The saturation field of the spin-½ Heisenberg cross-coupled ladder with four-spin exchange

Each cell n ∈ ℤ has spins aₙ and bₙ of length ½ (ħ = 1), and

H = H₀ − h Sᶻ_total, with H₀ = Σₙ [aₙ·aₙ₊₁ + bₙ·bₙ₊₁ + 1.5 aₙ·bₙ + 0.5 (aₙ·bₙ₊₁ + bₙ·aₙ₊₁) − 2 (aₙ·aₙ₊₁)(bₙ·bₙ₊₁)].

Bracket h_sat, the least h at which the polarized state is a ground state.

Bounds and percentage ranges are rounded outwards (lower ends down, upper ends up). Excesses come from the printed numbers.

The polarized state has ⟨H₀⟩ = 2 × 1/4 + 1.5 × 1/4 + 2 × 0.5 × 1/4 − 2 × 1/16 = 1 per cell. A magnon (one spin lowered by a step) of momentum k costs an eigenvalue of h + T, where the Hermitian matrix T has

T_aa = −1.75 + 0.5 cos k, T_bb = −1.75 + 0.5 cos k, T_ab = 0.75 + 0.5 cos k.

With u = cos k, det(h + T) = (h − 2.5)(h + u − 1). The largest root in h is the same at every k (a flat band). Below it a magnon lowers the energy, so h_sat ≥ h₁ = 2.5.

N magnons that change H₀ by E prove h_sat ≥ −E/N. On Bloch sums of the magnon pairs a₁b₁, a₁a₂, a₁b₂ and b₁a₂ with momentum 0, H₀ changes by [[−4, 0.5, 1.5, 1.5], [0.5, −3, 0.75, 0.75], [1.5, 0.75, −3.5, −0.5], [1.5, 0.75, −0.5, −3.5]], with lowest level at most −6.1756, so h_sat ≥ 3.0878, above h₁. Each row below limits the span from the first magnon to the last, in sites ordered a₁, b₁, a₂, …, which cramps the larger N.

N | greatest span | states | momentum | mean span | h_sat ≥ | above h₁?
2 | 48 | 96 | 0 | 1.6 | 3.1381 | yes
3 | 24 | 552 | π | 12.0 | 2.9167 | yes
4 | 16 | 1120 | 0 | 10.2 | 3.0874 | yes
5 | 12 | 990 | π | 9.4 | 2.8707 | yes
6 | 12 | 1584 | 0 | 10.2 | 2.8043 | yes

The two magnons favour a₁b₁ (40%), a₁b₂ (28%) and b₁a₂ (28%), with the rest spread over other configurations.

From above, H is the sum of the translates of

K = a₁·a₂ + b₁·b₂ + (3/4) (a₁·b₁ + a₂·b₂) + (1/2) (a₁·b₂ + b₁·a₂) − 2 (a₁·a₂)(b₁·b₂) − h[(1/2) (aᶻ₁ + aᶻ₂ + bᶻ₁ + bᶻ₂)],

whose polarized state lies below all its states with 1, 2, 3 and 4 magnons beyond h ≈ 2.500, 3.6514, 0.833 and 0.000, so h_sat ≤ 3.652. Longer runs of sites, and added terms that cancel between translates, give these upper bounds:

best cluster tried of each length | equal shares | best terms added | excess over 3.1381 | time
a₁…b₂ | 3.652 | 3.652 | 16% | 0.04 s
a₁…a₃ | 4.026 | 3.372 | 7.5% | 0.05 s
a₁…b₃ | 3.75001 | 3.208 | 2.2% | 0.09 s
a₁…a₄ | 3.925 | 3.161 | 0.73% | 0.2 s
a₁…b₄ | 3.699 | 3.157 | 0.60% | 0.3 s
a₁…a₅ | 3.801 | 3.1429 | 0.15% | 2 s

So 3.1381 ≤ h_sat ≤ 3.1429, which exceeds h₁ by 25.5 to 25.8%. The lower bound comes from the row with N = 2 and greatest span 48, and the upper from the row a₁…a₅, by separate certificates that are not printed.

With coupling g on (aₙ·aₙ₊₁)(bₙ·bₙ₊₁), and 2, 3 and 4 magnons kept within spans of only 32, 16 and 10 sites, which can understate or hide their binding:

g | h₁ | reached at | from 2 to 4 magnons | best upper bound on a₁…b₄
−0.5 | 3.25 | k = π | not needed | 3.2501
−1 | 3 | k = π | no clear gain | 3.0138
−3 | 2.5 | k = 0 | 3.4146 (N = 2) | 3.4275
−4 | 2.5 | k = 0 | 3.7198 (N = 2) | 3.7333
−6 | 2.5 | k = 0 | 4.3667 (N = 2) | 4.3867